20 bosons with linear attraction and Coulomb repulsion in 3D

In the 3D continuum (ħ = 1), 20 bosons have H = Σ pᵢ²/2 + Σ (1/(4rᵢⱼ) + rᵢⱼ), with 190 pairs. Bound the lowest energy E at zero total momentum.

Final and intermediate bounds are rounded outwards (lower ones down, upper ones up), with their coefficients rounded in the safe direction. Gaps come from the printed numbers.

1. Hall and Post's identity. At zero total momentum Σ pᵢ² = Σ (pᵢ − pⱼ)²/20, so H is 1/10 of a sum over pairs of h = −∇² + 5/(2r) + 10r.

2. A Coulomb envelope. Positive powers of r are convex in 1/r, so they lie above their tangents, and −∇² − g/r ≥ −g²/(2ℓ + 2)² at angular momentum ℓ.
Touching at r = 0.73, h ≥ −∇² + 14.6 − 2.829/r ≥ 14.6 − 2.829²/4 ≥ 12.599.
So E ≥ 19·12.599 ≥ 239.38.

3. Local energies. If φu > 0 and Q = r(h − ε)(φu)/φ ≥ 0, then h ≥ ε at that angular momentum, by Barta's inequality. The polynomial u is the series solution of Q = 0, cut off and rounded down.
ε = 13.2, φ = exp(−2r): Q = −ru″ − (2 − 4r)u′ + (6.5 − 17.2r + 10r²)u.
Then u = 1 + 3.2r gives Q ≥ 0.1 + 16.4r − 45.1r² + 32r³ ≥ 0, as 45.1² ≤ 4·16.4·32.
ε = 13.9, φ = exp(−3r): Q = −ru″ − (2 − 6r)u′ + (8.5 − 22.9r + 10r²)u.
Then u = 1 + 4.2r + 6.3r² gives Q ≥ 0.1 + 0.2r + 42.9r² − 103r³ + 63r⁴ ≥ 0, as 103² ≤ 4·42.9·63.
ε = 14.4, φ = exp(−3.7r): Q = −ru″ − (2 − 7.4r)u′ + (9.9 − 28.09r + 10r²)u.
Then u = 1 + 4.95r + 9.59r² + 8.98r³ gives Q ≥ 0.005r + 0.0675r² + 68.37r³ − 156.4r⁴ + 89.8r⁵ ≥ 0, as 156.4² ≤ 4·68.37·89.8.
ε = 14.55, φ = exp(−4.3r): Q = −ru″ − (2 − 8.6r)u′ + (11.1 − 33.04r + 10r²)u.
Then u = 1 + 5.55r + 12.7r² + 15.5r³ + 10.3r⁴ gives Q ≥ 0.095r + 0.038r² + 1.842r³ + 83.53r⁴ − 185.4r⁵ + 103r⁶ ≥ 0, as 185.4² ≤ 4·83.53·103.
The first polynomial gives E ≥ 19·13.2 = 250.8, and the last E ≥ 19·14.55 = 276.45.

4. A trial state. With all 20 in exp(−r²/2), the relative motion has the oscillator energy 57/2, half of it kinetic, and Σ⟨1/rᵢⱼ⟩ = 190·√(2/π) ≤ 151.60 and Σ⟨rᵢⱼ⟩ = 190·2√(2/π) ≤ 303.20.

5. The upper bound. Stretching that state by t gives ⟨H⟩ ≤ 57/(4t²) + 37.9/t + 303.2t. At t = 0.545, E ≤ 282.77.

Result: 276.45 ≤ E ≤ 282.77. Relative to the trial state's kinetic energy, (57/4)/0.545² ≈ 48.0, the gaps are 90.4% (Coulomb envelope), 66.6% (first polynomial) and 13.2% (last polynomial). The pair's numerical solution, which guided each ε, would give 282.05 (uncertified).

Second case. 20 bosons have H = Σ pᵢ²/2 + Σ (1/(2rᵢⱼ) + rᵢⱼ), with 190 pairs.

1. Hall and Post's identity. At zero total momentum Σ pᵢ² = Σ (pᵢ − pⱼ)²/20, so H is 1/10 of a sum over pairs of h = −∇² + 5/r + 10r.

2. A Coulomb envelope.
Touching at r = 0.86, h ≥ −∇² + 17.2 − 2.396/r ≥ 17.2 − 2.396²/4 ≥ 15.764.
So E ≥ 19·15.764 ≥ 299.51.

3. Local energies.
ε = 16.4, φ = exp(−2r): Q = −ru″ − (2 − 4r)u′ + (9 − 20.4r + 10r²)u.
Then u = 1 + 4.5r gives Q ≥ 38.1r − 81.8r² + 45r³ ≥ 0, as 81.8² ≤ 4·38.1·45.
ε = 17.1, φ = exp(−2.7r): Q = −ru″ − (2 − 5.4r)u′ + (10.4 − 24.39r + 10r²)u.
Then u = 1 + 5.2r + 9.62r² gives Q ≥ 0.05r + 87.11r² − 182.7r³ + 96.2r⁴ ≥ 0, as 182.7² ≤ 4·87.11·96.2.
ε = 17.4, φ = exp(−3.2r): Q = −ru″ − (2 − 6.4r)u′ + (11.4 − 27.64r + 10r²)u.
Then u = 1 + 5.7r + 12.3r² + 12.5r³ gives Q ≥ 0.02r + 0.112r² + 99.52r³ − 222.5r⁴ + 125r⁵ ≥ 0, as 222.5² ≤ 4·99.52·125.
ε = 17.91, φ = exp(−5r): Q = −ru″ − (2 − 10r)u′ + (15 − 42.91r + 10r²)u.
Then u = 1 + 7.5r + 24.0r² + 44.0r³ + 51.2r⁴ + 38.9r⁵ + 18.3r⁶ gives Q ≥ 0.59r + 0.175r² + 1.16r³ + 0.96r⁴ + 2.908r⁵ + 215.3r⁶ − 396.3r⁷ + 183r⁸ ≥ 0, as 396.3² ≤ 4·215.3·183.
The first polynomial gives E ≥ 19·16.4 = 311.6, and the last E ≥ 19·17.91 = 340.29.

4. A trial state. As in the last case.

5. The upper bound. Stretching that state by t gives ⟨H⟩ ≤ 57/(4t²) + 75.8/t + 303.2t. At t = 0.63, E ≤ 347.24.

Result: 340.29 ≤ E ≤ 347.24. Relative to the trial state's kinetic energy, (57/4)/0.63² ≈ 35.9, the gaps are 133% (Coulomb envelope), 99.3% (first polynomial) and 19.4% (last polynomial). The pair's numerical solution would give 343.53 (uncertified).

Third case. 20 bosons have H = Σ pᵢ²/2 + Σ (1/rᵢⱼ + rᵢⱼ), with 190 pairs.

1. Hall and Post's identity. At zero total momentum Σ pᵢ² = Σ (pᵢ − pⱼ)²/20, so H is 1/10 of a sum over pairs of h = −∇² + 10/r + 10r.

2. A Coulomb envelope.
Touching at r = 1.09, h ≥ −∇² + 21.8 − 1.881/r ≥ 21.8 − 1.881²/4 ≥ 20.915.
So E ≥ 19·20.915 ≥ 397.38.

3. Local energies.
ε = 21.3, φ = exp(−1.3r): Q = −ru″ − (2 − 2.6r)u′ + (12.6 − 22.99r + 10r²)u.
Then u = 1 + 6.3r gives Q ≥ 72.7r − 135r² + 63r³ ≥ 0, as 135² ≤ 4·72.7·63.
ε = 22.1, φ = exp(−3r): Q = −ru″ − (2 − 6r)u′ + (16 − 31.1r + 10r²)u.
Then u = 1 + 8r + 24r² + 36r³ gives Q ≥ 0.9r + 1.2r² + 557r³ − 880r⁴ + 360r⁵ ≥ 0, as 880² ≤ 4·557·360.
ε = 22.6, φ = exp(−3.4r): Q = −ru″ − (2 − 6.8r)u′ + (16.8 − 34.16r + 10r²)u.
Then u = 1 + 8.4r + 27.3r² + 46.0r³ + 43.1r⁴ gives Q ≥ 0.28r + 0.976r² + 0.632r³ + 598.0r⁴ − 1013r⁵ + 431r⁶ ≥ 0, as 1013² ≤ 4·598.0·431.
ε = 22.9, φ = exp(−4.5r): Q = −ru″ − (2 − 9r)u′ + (19 − 43.15r + 10r²)u.
Then u = 1 + 9.5r + 37.1r² + 81.0r³ + 111r⁴ + 99.3r⁵ + 56.5r⁶ gives Q ≥ 0.25r + 0.775r² + 0.135r³ + 1.85r⁴ + 2.55r⁵ + 949.7r⁶ − 1445r⁷ + 565r⁸ ≥ 0, as 1445² ≤ 4·949.7·565.
The first polynomial gives E ≥ 19·21.3 = 404.7, and the last E ≥ 19·22.9 = 435.1.

4. A trial state. As in the last case.

5. The upper bound. Stretching that state by t gives ⟨H⟩ ≤ 57/(4t²) + 151.6/t + 303.2t. At t = 0.79, E ≤ 454.26.

Result: 435.1 ≤ E ≤ 454.26. Relative to the trial state's kinetic energy, (57/4)/0.79² ≈ 22.8, the gaps are 249% (Coulomb envelope), 217% (first polynomial) and 84.0% (last polynomial). The pair's numerical solution would give 441.52 (uncertified).